Closed-walk bounds for the Γ-matrix Kitaev model on a 3/7-depleted body-centred cubic lattice, K = (3, 3, 1, 3)

Spins 3/2, each with five anticommuting Hermitian matrices Γ that square to 1, sit on an infinite body-centred cubic lattice with 3/7 of its sites removed. Its 3D cell has four sites (A, B1 to B3), and B2(−1,−1,−1) is B2 shifted by (−1,−1,−1) cells. Each cell's ten bonds form four symmetry classes:
class 1, K₁ = 3: A–B1, A–B2, A–B3 (making three-arm stars)
class 2, K₂ = 3: B1–B2(−1,−1,−1), B1–B3(0,0,−1), B2–B3(0,1,0) (making chains)
class 3, K₃ = 1: A–A(1,0,0) (making chains)
class 4, K₄ = 3: B1–B1(1,0,0), B2–B2(1,0,0), B3–B3(1,0,0) (making chains)
A site uses a different Γ for each of its bonds in H = Σ K ΓᵢΓⱼ. Bound the ground-state energy per site, e, without assuming a flux sector.

Bounds are rounded outwards (lower ones down, upper ones up), and any percentage after “over” down. Gaps come from the printed bounds.

Kitaev's mapping turns H into free Majorana fermions with conserved bond signs uᵢⱼ = −uⱼᵢ = ±1. For the best signs, e = −⟨|ε|⟩/2, averaged over the eigenvalues ε of Mᵢⱼ = iKuᵢⱼ. Row sums show |ε| ≤ 15. The moments μₙ = ⟨εⁿ⟩ count closed walks, and odd loops cancel against their reverses. Let w₁, w₂, w₃ be the mean product of iu around these loops, from −1 (π flux) to 1:
w₁: B1–B1(1,0,0)–B3(1,0,−1)–B3(0,0,−1), three squares a cell
w₂: B1–B1(1,0,0)–B2(0,−1,−1)–B3(0,0,−1), three squares a cell
w₃: A–B1–B1(1,0,0)–A(1,0,0), three squares a cell
With ΣK² = 29 at A and 45 at B1,
  μ₂ = 41
  μ₄ = 3093 + 486w₁ + 486w₂ + 162w₃
  μ₆ = 280913 + 104976w₁ + 104976w₂ + 29160w₃ + 46656v
where −1 ≤ v ≤ 1 averages the 30 further loops a cell that 6 steps can trace.

Cauchy–Schwarz gives e ≥ −√μ₂/2 ≥ −3.2016. An even polynomial that touches t = |ε| from above at 5 and 8 uses more:
  334400 + 26601t² − 218t⁴ + t⁶ − 175760t = (t − 5)²(t − 8)²(209 + 26t + t²) ≥ 0.
Averaging gives 175760⟨|ε|⟩ ≤ 1031680 − 972w₁ − 972w₂ − 6156w₃ + 46656v, which is at most 1086436, at w₁ = −1, w₂ = −1, w₃ = −1 and v = 1. So e ≥ −20893/6760 > −3.0907.

For a trial sector, take u = 1 along each bond as listed, but −1 on A–B2, B3–B3(1,0,0), A(0,0,1)–B1(0,0,1), B1(0,0,1)–B2(−1,−1,0) and B3(0,0,1)–B3(1,0,1), repeated by (2,0,0), (1,1,0) and (0,1,1). Then w₁ = −1, w₂ = 0 and w₃ = −1, and this sector has μ₄ = 2445 and μ₆ = 171563. Hölder's inequality gives e ≤ −√(μ₂³/μ₄)/2 ≤ −2.6546, and polynomials under |ε| of degree 8 and 32 give −2.8790 and −2.9831. An uncertified band sum is −2.9852.

Any even polynomial above |ε| on [0, 15] bounds e from below once every loop is given its worst flux. A linear program picks one of each degree, and Sturm's theorem checks it. The last two columns describe the uncertified optimum, and like the gap they use the loop relations.
degree | loop types | e ≥ | with loop relations | relative gap to −2.9831 | touches at t | w₁, w₂, w₃
2 | 0 | −3.2016 | −3.2016 | 7.3% | 6.4 | –
4 | 3 | −3.1776 | −3.1337 | 5.0% | 6.1, 15.0 | −1, 0, −1
6 | 13 | −3.0891 | −3.0185 | 1.2% | 4.3, 8.7 | −1, 0, −1
8 | 80 | −3.0891 | −3.0118 | 0.96% | 4.1, 8.5, 15.0 | −1, 0, −1
Loops of types 1 and 2 merge into one of type 2, whose sign is their product. That relation requires −w₁ − 2w₂ ≤ 1. Without the relations, the optimum at degree 4 has w₁ = −1 and w₂ = −1, which makes the left side 3.

The best lower bound is the table's entry for degree 8 with loop relations, from a separate polynomial that isn't printed. So −3.0118 ≤ e ≤ −2.9831. At degree 8 with the loop relations, w₁ ≥ −0.18 would force e ≥ −2.9829, so over 59% of those squares have π flux; and w₂ ≥ 0.18 would force e ≥ −2.9815, so over 41% of those squares have π flux; and w₂ ≤ −0.41 would force e ≥ −2.9829, so over 29% of those squares have zero flux; and w₃ ≥ −0.22 would force e ≥ −2.9827, so over 61% of those squares have π flux. The 0.0287 between the bounds is too wide for this energy argument to fix the sign of w₂.